Periodic minorants for the fluxonium potential φ² + 16 cos φ

A Josephson junction shunted by an inductor, at half a flux quantum, has H = 4n² + V in units of its charging energy, with V = φ² + 16 cos φ. Here n = −i d/dφ, and φ runs over the whole line. Bound the two lowest levels, E₀ and E₁.

Bounds, including those on π² and E₁ − E₀, are rounded outwards (lower ones down, upper ones up). Gaps come from the printed numbers, and keep two significant digits.

Replacing the cosine by −16 leaves an oscillator of frequency 4, so E₀ ≥ −14.00 and E₁ ≥ −10.00. To do better, take a whole number M, put z = cos(φ/M), and keep the first J of the positive terms in φ² = M²[2(1 − z) + (1/3)(1 − z)² + (4/45)(1 − z)³ + …], for |φ| ≤ πM. Neumann cuts at ±πM only lower the levels, so in each parity the lesser of the inner level and the least V outside is a lower bound. With M = 2, V > 23.2 outside, as π² > 9.8, and J = 1 gives V ≥ 32z² − 8z − 8 inside. The inner problem's lowest even and odd states ψ have the sign of a factor G, so μₜ = ∫zᵗGψ dφ are moments of a positive measure (Handy and Bessis). Write (H − E)Gh(z) = GR, with primes for d/dz. Then ∫GRψ dφ = 0 is their recursion.
For E₀, with G = 1 and μ₀ = 1:
  R = (z² − 1)h″ + zh′ + (32z² − 8z − 8 − E)h
  32μₜ₊₂ − 8μₜ₊₁ + [(t² − 8) − E]μₜ − t(t − 1)μₜ₋₂ = 0
  μ₂ = (8 + E + 8μ₁)/32
  μ₃ = (8 + E + 36μ₁ + 4Eμ₁)/128
  μ₄ = (112 + 14E + E² + 104μ₁ + 16Eμ₁)/1024
At E = −3.21,
  h = z⁸ − 1.7z⁷ − 3.5z⁶ + 4.6z⁵ + 6.7z⁴ − 5.08z³ − 6.89z² + 2.11z + 2.866
  h′ = 8z⁷ − 11.9z⁶ − 21z⁵ + 23z⁴ + 26.8z³ − 15.24z² − 13.78z + 2.11
  h″ = 56z⁶ − 71.4z⁵ − 105z⁴ + 92z³ + 80.4z² − 30.48z − 13.78
  R = 32z¹⁰ − 62.4z⁹ − 39.19z⁸ + 100.043z⁷ + 12.365z⁶ − 51.794z⁵ + 0.267z⁴ + 9.2532z³ − 0.1249z² − 0.4449z + 0.05186
R is positive for −1 < z < 1, with minimum 0.010 at z ≈ 0.145. As h > 0 too, the local energy E + R/h exceeds E, and E₀ > −3.21 (Barta).
For E₁, with G = sin(φ/4) and μ₀ = 1:
  R = (z² − 1)h″ + (2z + 1)h′ + (32z² − 8z − 7.75 − E)h
  32μₜ₊₂ − 8μₜ₊₁ + [0.25(4t² + 4t − 31) − E]μₜ + tμₜ₋₁ − t(t − 1)μₜ₋₂ = 0
  μ₂ = (31 + 4E + 32μ₁)/128
  μ₃ = (15 + 4E + 124μ₁ + 16Eμ₁)/512
  μ₄ = (1361 + 184E + 16E² + 192μ₁ + 256Eμ₁)/16384
At E = −3.2,
  h = z⁸ − 100z⁷ − 40z⁶ + 320z⁵ + 177z⁴ − 420z³ − 290z² + 217.7z + 175.1
  h′ = 8z⁷ − 700z⁶ − 240z⁵ + 1600z⁴ + 708z³ − 1260z² − 580z + 217.7
  h″ = 56z⁶ − 4200z⁵ − 1200z⁴ + 6400z³ + 2124z² − 2520z − 580
  R = 32z¹⁰ − 3208z⁹ − 412.55z⁸ + 5423z⁷ + 850z⁶ − 2752z⁵ − 385.35z⁴ + 465.4z³ + 57.1z² − 15.935z + 0.995
R is positive for −1 < z < 1, with minimum 0.20 at z ≈ −0.394. Also h > 0, so E₁ > −3.2.

The table has the best bounds found for other M and J too, each with an exactly checked h. Diagonalization guides the choice of M, E and the highest moment, and the times leave out the lower orders run first. The gap is from E₀'s lower bound to its best upper bound, which is given below, relative to E₁ − E₀ ≈ 0.0101.

M | J | highest moment in either parity | E₀ ≥ | E₁ ≥ | gap | seconds
2 | 1 | 12 | −3.2 | −3.2 | 150 | 0.2
2 | 2 | 12 | −2.11 | −2.10 | 42 | 0.2
3 | 1 | 16 | −2.35 | −2.34 | 66 | 0.3
3 | 3 | 20 | −1.700 | −1.690 | 1.8 | 0.4
4 | 4 | 32 | −1.68271 | −1.67259 | 0.046 | 1
5 | 8 | 40 | −1.68225045 | −1.67212495 | 1.9×10⁻⁵ | 3

For M = 3 and J = 3 the potential is 63.2z³ + 5.4z² − 74.4z + 21.8. Moments up to z⁴, z⁸, z¹², z¹⁶ and z²⁰ give E₀ ≥ −7.1, −3.3, −1.774, −1.705 and −1.700.

From above, a Gaussian of variance v, and φ times it, have the energies
  1/v + v + 16 exp(−0.5v)
  3/v + 3v + 16(1 − v) exp(−0.5v)

oscillator states of each parity | v | E₀ ≤ | E₁ ≤
1 | 2 | 8.39 | 1.62
4 | 0.7 | −1.631 | −1.626
12 | 0.5 | −1.68225026 | −1.67212480
45 | 0.4 | −1.68225026 | −1.67212480

So the best bounds put the transition energy E₁ − E₀ in [0.01012531, 0.01012565].